Bounds on Be₂Li⁹⁺ (line, R = 1.25 bohr) carried over from other molecules

Two electrons move in the continuum around fixed nuclei: Be(1), Li and Be(2) lie on a line in that order, with spacing R, where R = 1.25. In atomic units Ĥ = h₁ + h₂ + 1/r₁₂, with h = −∇²/2 − 4/r_Be(1) − 3/r_Li − 4/r_Be(2). Energies omit the nuclear repulsion, 2·12/1.25 + 16/2.5 = 25.6. The point group is D∞h, of whose rotations about the z axis only multiples of 45° are used to sort the states. How well do certified results for other charges and sizes bound the energy E of its lowest singlet and triplet, with no new integral?

Bounds are rounded outwards (lower ones down, upper ones up), with L/κ and its weighted sum rounded down. Percentages come from the printed numbers.

Let another molecule have the certified lower bound L, and fit on some of these centres when enlarged κ times. Scaling gives κT − ΣZ/r + 1/r₁₂ ≥ L/κ with its charges Z, where T is the kinetic energy. Averaging over equivalent placings shares those charges out. From a library of solved molecules of comparable charge and size, a linear program picks some, with weights w that use no more repulsion than Ĥ has (Σw ≤ 1), and leave a share t = 1 − Σwκ ≥ 0 of T. If charges totalling z are still missing, they and tT are bounded like a hydrogenic atom, which costs z²/t for singlets and 5z²/(8t) for triplets. Then E is at least Σ wL/κ less that cost. Each row names a molecule, its charges and the centres that it is put on, and κ is the first two centres' distance here over that in the molecule (rounded up if irrational).

singlets of diatomics | L | κ | Z at Be(1) | Z at Li | L/κ | w
C₂¹⁰⁺ (6, 6) on Be(1), Li | −43.354 | 1.25/1.5 = 5/6 | 3 | 6 | −52.025 | 7/30
O₂¹⁴⁺ (8, 8) on Be(1), Li | −79.077 | 1.25/1 = 1.25 | 4 | 8 | −63.262 | 0.2
F₂¹⁶⁺ (9, 9) on Be(1), Be(2) | −94.620 | 2.5/1.25 = 2 | 9 | 0 | −47.310 | 5/18
weighted sum |  | 1 | 4 | 3 | −37.9333 | 32/45

No charge is missing, so E ≥ −37.9333.

singlets of up to three centres | L | κ | Z at Be(1) | Z at Li | L/κ | w
Li₂He⁶⁺ (3, 2, 3) on Be(1), Li, Be(2) | −13.467 | 1.25/1.5 = 5/6 | 3 | 2 | −16.161 | 33/49
B₃¹³⁺ (5, 5, 5) on Be(1), Li, Be(2) | −42.865 | 1.25/1 = 1.25 | 5 | 5 | −34.292 | 3/49
C₃¹⁶⁺ (6, 6, 6) on Be(1), Li, Be(2) | −56.997 | 1.25/1 = 1.25 | 6 | 6 | −45.598 | 11/49
O₂¹⁴⁺ (8, 8) on Be(1), Be(2) | −76.025 | 2.5/1.25 = 2 | 8 | 0 | −38.013 | 2/49
weighted sum |  | 1 | 4 | 3 | −24.7713 | 1

No charge is missing, so E ≥ −24.7713. From above, the library's best singlet trial function for this shape, that of Li₂He⁶⁺ (3, 2, 3) on Be(1), Li, Be(2), with κ = 5/6, has T ≤ 8.447, 1/r₁₂ ≤ 0.379 and Σ1/r ≥ 3.203 at Be(1)/Be(2) and 1.534 at Li, so E ≤ 8.447/(5/6)² + (0.379 − 8·3.203 − 3·1.534)/(5/6) ≤ −23.652.

triplets of diatomics | L | κ | Z at Be(1) | Z at Li | L/κ | w
BeLi⁵⁺ (4, 3) on Be(1), Li | −14.909 | 1.25/2.5 = 0.5 | 2 | 3 | −29.818 | 7/23
O₂¹⁴⁺ (8, 8) on Be(1), Li | −79.057 | 1.25/1 = 1.25 | 4 | 8 | −63.246 | 6/23
F₂¹⁶⁺ (9, 9) on Be(1), Be(2) | −94.619 | 2.5/1.25 = 2 | 9 | 0 | −47.310 | 6/23
weighted sum |  | 1 | 4 | 3 | −37.9158 | 19/23

No charge is missing, so E ≥ −37.9158.

triplets of up to three centres | L | κ | Z at Be(1) | Z at Li | L/κ | w
Li₂He⁶⁺ (3, 2, 3) on Be(1), Li, Be(2) | −13.458 | 1.25/1.5 = 5/6 | 3 | 2 | −16.150 | 11/52
BeLiHe⁷⁺ (4, 2, 3) on Be(1), Li, Be(2) | −17.266 | 1.25/1.5 = 5/6 | 3.5 | 2 | −20.720 | 11/26
B₃¹³⁺ (5, 5, 5) on Be(1), Li, Be(2) | −41.816 | 1.25/1 = 1.25 | 5 | 5 | −33.453 | 9/26
O₂¹⁴⁺ (8, 8) on Be(1), Be(2) | −76.024 | 2.5/1.25 = 2 | 8 | 0 | −38.012 | 1/52
weighted sum |  | 1 | 4 | 3 | −24.4934 | 1

No charge is missing, so E ≥ −24.4934. From above, the library's best triplet trial function for this shape, that of Li₂He⁶⁺ (3, 2, 3) on Be(1), Li, Be(2), with κ = 5/6, has T ≤ 8.560, 1/r₁₂ ≤ 0.368 and Σ1/r ≥ 3.228 at Be(1)/Be(2) and 1.506 at Li, so E ≤ 8.560/(5/6)² + (0.368 − 8·3.228 − 3·1.506)/(5/6) ≤ −23.642.

Solving this system directly shows the losses. In brackets is each bound's distance from the direct upper bound, relative to the ionization energy (the ion's ground energy, from a separate trial function, less this level's upper bound: −12.199 + 23.816 = 11.617 for ¹Σg⁺, −12.199 + 23.802 = 11.603 for ³Σu⁺):

spin | direct enclosure | direct, without electron repulsion | carried lower bounds | carried upper bound
singlet | [−23.8162151, −23.8161552] | −24.404 (5.1%) | −37.9333 (122%), −24.7713 (8.2%) | −23.652 (1.4%)
triplet | [−23.8029776, −23.8029508] | −24.258 (3.9%) | −37.9158 (122%), −24.4934 (6.0%) | −23.642 (1.4%)